Ground-state bootstrap of three planar rotors with cosine coupling

The angles φⱼ have period 2π, and nⱼ = −i ∂/∂φⱼ has no cut-off. H = n₁² + n₂² + n₃² + V, with
  V = 4 cos 2φ₁ − 4 cos(φ₁ + φ₂) − cos(φ₁ + φ₃) + 4 cos 2φ₂ + cos(φ₂ + φ₃) + 4 cos 2φ₃.
Bound the ground energy E₀ on both sides.

Bounds are rounded outwards (lower ones down, upper ones up). Gaps and growth factors come from the printed numbers.

The ground state is invariant under (φ₁, φ₂, φ₃) → (−φ₁, −φ₂, −φ₃), (φ₁, φ₂, φ₃) → (φ₁ + π, φ₂ + π, φ₃ + π) and (φ₁, φ₂) → (φ₂ + π, φ₁ + π). For an angle θ, write i[H, θ] = 2κm with [θ, m] = i, and V′ = i[m, V]. The stationarity of m sin tθ is the recursion 2κt⟨m cos tθ m⟩ = ⟨V′ sin tθ⟩ − ½κt³⟨cos tθ⟩. For instance, at t = 1:
  θ = 2φ₁: κ = 4, m = 0.5n₁, V′ = −4 sin 2φ₁ + 2 sin(φ₁ + φ₂) + 0.5 sin(φ₁ + φ₃)
    ⟨m cos θ m⟩ = (−8 − 8⟨cos 2φ₁⟩ + ⟨cos(φ₁ − φ₃)⟩ + 4⟨cos(φ₁ − φ₂)⟩ + 8⟨cos 4φ₁⟩ − 4⟨cos(3φ₁ + φ₂)⟩ − ⟨cos(3φ₁ + φ₃)⟩)/32
  θ = φ₁ + φ₂: κ = 2, m = 0.5n₁ + 0.5n₂, V′ = −4 sin 2φ₁ + 4 sin(φ₁ + φ₂) + 0.5 sin(φ₁ + φ₃) − 4 sin 2φ₂ − 0.5 sin(φ₂ + φ₃)
    ⟨m cos θ m⟩ = (8 − 4⟨cos(φ₁ + φ₂)⟩ − ⟨cos(φ₁ − φ₃)⟩ − 16⟨cos(φ₁ − φ₂)⟩ + ⟨cos(φ₂ − φ₃)⟩ + 8⟨cos(3φ₁ + φ₂)⟩ − 8⟨cos(2φ₁ + 2φ₂)⟩ − ⟨cos(2φ₁ + φ₂ + φ₃)⟩ + 8⟨cos(φ₁ + 3φ₂)⟩ + ⟨cos(φ₁ + 2φ₂ + φ₃)⟩)/16
  θ = φ₁ + φ₃: κ = 2, m = 0.5n₁ + 0.5n₃, V′ = −4 sin 2φ₁ + 2 sin(φ₁ + φ₂) + sin(φ₁ + φ₃) − 0.5 sin(φ₂ + φ₃) − 4 sin 2φ₃
    ⟨m cos θ m⟩ = (2 − 4⟨cos(φ₁ + φ₃)⟩ − 16⟨cos(φ₁ − φ₃)⟩ − ⟨cos(φ₁ − φ₂)⟩ + 4⟨cos(φ₂ − φ₃)⟩ + 8⟨cos(3φ₁ + φ₃)⟩ − 4⟨cos(2φ₁ + φ₂ + φ₃)⟩ − 2⟨cos(2φ₁ + 2φ₃)⟩ + ⟨cos(φ₁ + φ₂ + 2φ₃)⟩ + 8⟨cos(φ₁ + 3φ₃)⟩)/16

For a real periodic F, H is the local energy ε = (H exp F)/exp F plus a positive form in the operators ∂ⱼ − ∂ⱼF. Take
  F = −0.6 cos 2φ₁ + 0.4 cos(φ₁ + φ₂) + 0.1 cos(φ₁ + φ₃) − 0.6 cos 2φ₂ − 0.1 cos(φ₂ + φ₃) − 0.6 cos 2φ₃
  ∂₁F = 1.2 sin 2φ₁ − 0.4 sin(φ₁ + φ₂) − 0.1 sin(φ₁ + φ₃)
  ∂₂F = −0.4 sin(φ₁ + φ₂) + 1.2 sin 2φ₂ + 0.1 sin(φ₂ + φ₃)
  ∂₃F = −0.1 sin(φ₁ + φ₃) + 0.1 sin(φ₂ + φ₃) + 1.2 sin 2φ₃
  ε = −2.34 + 1.6 cos 2φ₁ − 3.2 cos(φ₁ + φ₂) − 0.8 cos(φ₁ + φ₃) + 0.28 cos(φ₁ − φ₃) + 0.97 cos(φ₁ − φ₂) + 1.6 cos 2φ₂ + 0.8 cos(φ₂ + φ₃) − 0.28 cos(φ₂ − φ₃) + 1.6 cos 2φ₃ + 0.72 cos 4φ₁ − 0.48 cos(3φ₁ + φ₂) − 0.12 cos(3φ₁ + φ₃) + 0.16 cos(2φ₁ + 2φ₂) + 0.04 cos(2φ₁ + φ₂ + φ₃) + 0.01 cos(2φ₁ + 2φ₃) − 0.48 cos(φ₁ + 3φ₂) − 0.04 cos(φ₁ + 2φ₂ + φ₃) − 0.01 cos(φ₁ + φ₂ + 2φ₃) − 0.12 cos(φ₁ + 3φ₃) + 0.72 cos 4φ₂ + 0.12 cos(3φ₂ + φ₃) + 0.01 cos(2φ₂ + 2φ₃) + 0.12 cos(φ₂ + 3φ₃) + 0.72 cos 4φ₃
A sum of squares proves ε ≥ −10.8, so E₀ ≥ −10.8.

At level L, an operator O combines products of up to L of V's exponentials, and of up to L − 1 with one nⱼ. Every state has ⟨O†O⟩ ≥ 0, and the ground state is stationary and has ⟨O†[H, O]⟩ ≥ 0 too. The least and greatest ⟨H⟩ that they allow bound E₀, by exactly checked semidefinite duals. The gap is from the lower bound to the best trial energy, relative to the zero-point energy, E₀ − min V ≈ 8.71.

L | operators | lower, from ⟨O†O⟩ alone | lower | upper | gap | seconds
1 | 16 | −9.95 | −9.82 | none | 0.061 | 0.2
2 | 100 | −9.306 | −9.2958 | −0.69 | 5.6×10⁻⁴ | 11

Trial states give E₀ ≤ −9.251 (a product state) and E₀ ≤ −9.2909 (all |nⱼ| ≤ 9). With constraints left out at level 2:

restriction | lower | distance from the best trial energy grows by
no new operator uses φ₁ + φ₂ | −9.2994 | ×1.7
no new operator uses φ₁ + φ₃ or φ₂ + φ₃ | −9.319 | ×5.7
no new operator uses 2φ₃ | −9.316 | ×5.1

The constraints bound other means too. The last two columns are uncertified.

mean of | certified at level 2, with ⟨H⟩ ≤ the trial energy | an optimum of ⟨O†O⟩ ≥ 0 at level 1 | product state
cos(φ₁ + φ₂) | [0.8453, 0.8480] | 0.85 | 0.83
cos(φ₁ + φ₃) | [0.8194, 0.8268] | 0.75 | 0.82
cos 2φ₁ | [−0.6922, −0.6899] | −0.69 | −0.70
n₁² | [1.355, 1.368] | 1.14 | 1.37

Second-order perturbation theory gives −10.50, which is provably too low. The harmonic approximation min V + ½Σω, with min V ≈ −18 and ω ≈ 5.83, 5.95, 7.11, gives −8.555, which is provably too high.